The first heavy-hole miniband of a GaAs/AlGaAs superlattice with three layers in 6.7 nm

At zero in-plane momentum, a heavy hole's envelope u(z) has H = −(d/dz) p (d/dz) + V, with p = (38.1/m) meV nm² for a relative mass m. These model layers repeat without end:

layer | material | d (nm) | V (meV) | m
1 | Al0.3Ga0.7As | 1.5 | 150 | 0.38
2 | GaAs | 4 | 0 | 0.35
3 | Al0.1Ga0.9As | 1.2 | 50 | 0.36

Enclose miniband 1 for all Bloch vectors, in meV.

All bounds are rounded outwards (lower ones down, upper ones up). Widths, gaps and percentages come from the printed bounds.

A free (Neumann) cut lets u jump, so it can only lower the levels. A hard (Dirichlet) one forces u = 0, and can only raise them. Neither leaves any dependence on the Bloch vector. Cutting all three interfaces leaves boxes with levels V + p(jπ/d)², from j = 0 if free and j = 1 if hard. Here p ≈ 100.3, 108.857, 105.8 and pπ²/d² ≈ 440, 67.1, 725. Rounded outwards, the free levels start 0, 50 and the hard ones 68, 269.

Each level is certified by a count. A layer's solution with end values u and w gives ⟨H − E⟩ = a(u² + w²) − 2buw, where q = √(|E − V|/p), a = pq cot qd and b = pq/sin qd (hyperbolic if E < V). Adding these forms gives an exact Schur complement, a cyclic matrix in which neighbouring interfaces couple by −b (the last by +b if u is antiperiodic). So the levels below E number Σ ⌊qd/π⌋, over layers with E > V, plus that matrix's negative pivots (Wittrick–Williams).

By Floquet theory the bottom of miniband 1 is the first periodic level. At E = 23.8, with p and q unrounded in the later columns:

layer | E − V | q | qd | a | b
1 | −126.2 | 1.1219 | 1.683 | 120.53 | 43.30
2 | 23.8 | 0.4676 | 1.870 | −15.72 | 53.27
3 | −26.2 | 0.4976 | 0.597 | 98.43 | 83.16

From the interface before layer 1, the diagonal is 218.96, 104.81, 82.71 and the corner entry −83.16. These rounded entries have pivots 219, 96.2, 0.63, of the same signs as the exact ones, so the count is 0 + 0 = 0 and the bottom is above 23.8.

The top of miniband 1 is the first antiperiodic level. At E = 29.8:

layer | E − V | q | qd | a | b
1 | −120.2 | 1.0949 | 1.642 | 118.32 | 44.14
2 | 29.8 | 0.5232 | 2.093 | −32.77 | 65.71
3 | −20.2 | 0.4369 | 0.524 | 96.13 | 84.28

From the interface before layer 1, the diagonal is 214.45, 85.55, 63.36 and the corner entry 84.28. These rounded entries have pivots 214, 76.5, −0.35, of the same signs as the exact ones, so the count is 0 + 1 = 1 and the top is below 29.8.

Bisecting on the same count gives the levels for each choice of cut:

cut at | bottom ≥ | top ≤ | excess over the last row's width | time
every interface | 0 | 68 | 1056% | –
middle of layer 1 only | 23.46 | 30.16 | 14% | 37 ms on average
middle of layer 2 only | 22.2 | 80.0 | 883% | –
middle of layer 3 only | 17.4 | 35.7 | 211% | –
no cut | 23.88 | 29.76 | – | 33 ms

The free cut in layer 1 loses about 0.42 at the bottom. Adding γu² just after it and subtracting γu² just before it changes nothing in the uncut crystal, but makes the bound 23.77 at γ = 13, 23.88 at γ = 27 and 23.34 at γ = 53 meV nm. These γ are chosen from the uncut crystal's edge state, as about half, once and twice its p(du/dz)/u ≈ 26.7 there.

With no cut, the bottom is also at most 23.89 and the top at least 29.75, so the width lies in [5.86, 5.88]. Miniband 2 starts in [84.81, 84.82], so the gap above lies in [55.05, 55.07].